Young-diagram inequalities for the SU(3) chain of bow ties

For each n ∈ ℤ, the sites aₙ, bₙ, cₙ, dₙ and fₙ have three states (colours), P swaps two sites, and

H = Σₙ [−P(aₙ, cₙ) − P(bₙ, cₙ) − P(cₙ, dₙ) − P(cₙ, fₙ) + 2 [P(aₙ, bₙ) + P(dₙ, fₙ)] + P(dₙ, aₙ₊₁) + P(fₙ, bₙ₊₁)].

Bound the ground-state energy per cell, e, in exact rationals.

Bounds are rounded outwards (lower ones down, upper ones up). The gap and percentages come from the printed bounds.

Averaged over n, let x = ⟨P(aₙ, cₙ) + P(bₙ, cₙ) + P(cₙ, dₙ) + P(cₙ, fₙ)⟩/4, y = ⟨P(aₙ, bₙ) + P(dₙ, fₙ)⟩/2 and z = ⟨P(dₙ, aₙ₊₁) + P(fₙ, bₙ₊₁)⟩/2, so that e = −4x + 4y + 2z. A block here is two groups of sites, with one coupling inside each and one between them. The sum P(A) of all swaps in a group equals Σ(column − row) over the boxes of its Young diagram, which has at most three rows and is written by row lengths. The swaps across are P(A; B) = P(A ∪ B) − P(A) − P(B), and α⊗β → γ gives the diagrams of A, B and A ∪ B. A block's lowest level, averaged over its images under the lattice's symmetries, is a linear inequality on the means, and a linear program combines these.

Single bonds give x ≤ 1, y ≥ −1 and z ≥ −1, so e ≥ −4 − 4 − 2 = −10.

Blocks of three sites:
- −2P(a₁, b₁; c₁) + P(a₁, b₁) is least for [11]⊗[1] → [21], at −2(0 + 1) + (−1) = −3, tied with [2]⊗[1] → [3], so −4x + y ≥ −3 (the last optimum had −5).
Then e = (−4x + y) + 3y + 2z ≥ −3 − 3 − 2 = −8. An optimal point is x = 1/2, y = −1, z = −1.

Blocks of four sites:
- P(d₁, b₂; f₁, a₂) is least for [11]⊗[2] → [211], at −2 + 1 − 1 = −2, tied with [2]⊗[11] → [211] and [2]⊗[2] → [22], so y + z ≥ −1 (was −2).
Then e = (−4x + y) + y + 2(y + z) ≥ −3 − 1 − 2 = −6. An optimal point is x = 1/2, y = −1, z = 0. Such blocks of five or six gain nothing in x, y and z alone.

All two-group blocks of up to six among seven consecutive sites (ordered a₁, b₁, c₁, d₁, f₁, a₂, …), with 12 unknowns, stay at −6.

From above, take products of antisymmetrized blocks. A swap is −1 inside one, and between blocks its mean is the chance of equal colours. Periods of 1 and 2 cells were searched.
- Single sites, repeated every cell: give colour 1 to a₁, f₁ and colour 2 to b₁, c₁, d₁. Then x = (2×1 + 2×0)/4 = 1/2, y = 0 and z = 0, so e ≤ −2.
- Pairs, repeated every cell: antisymmetrize a₁b₁ in colours {1, 2} and d₁f₁ in colours {1, 3}; give colour 1 to c₁. Then x = 1/2, y = −1 and z = 1/4, so e ≤ −11/2 = −5.5.
- Up to three sites: nothing lower was found.

Numerically, weighted clusters of 9 sites certify e ≥ −6.00001 (0.1 s for the best cluster tried), and a matrix-product state of bond dimension 4 certifies e ≤ −5.99999 (0.2 s). The gap between the rational bounds −6 and −11/2 is 0.500, about 7.5% of the best upper bound's depth below the infinite-temperature energy of 2/3. The rational lower bound is within 0.00001 of e.

With coupling J on the z bonds, e = −4x + 4y + 2Jz. The inequalities above give:

J | optimal x, y, z | e ≥
0 to 3/2 | 1/2, −1, 0 | −6
3/2 to 8 | 3/4, 0, −1 | −3 − 2J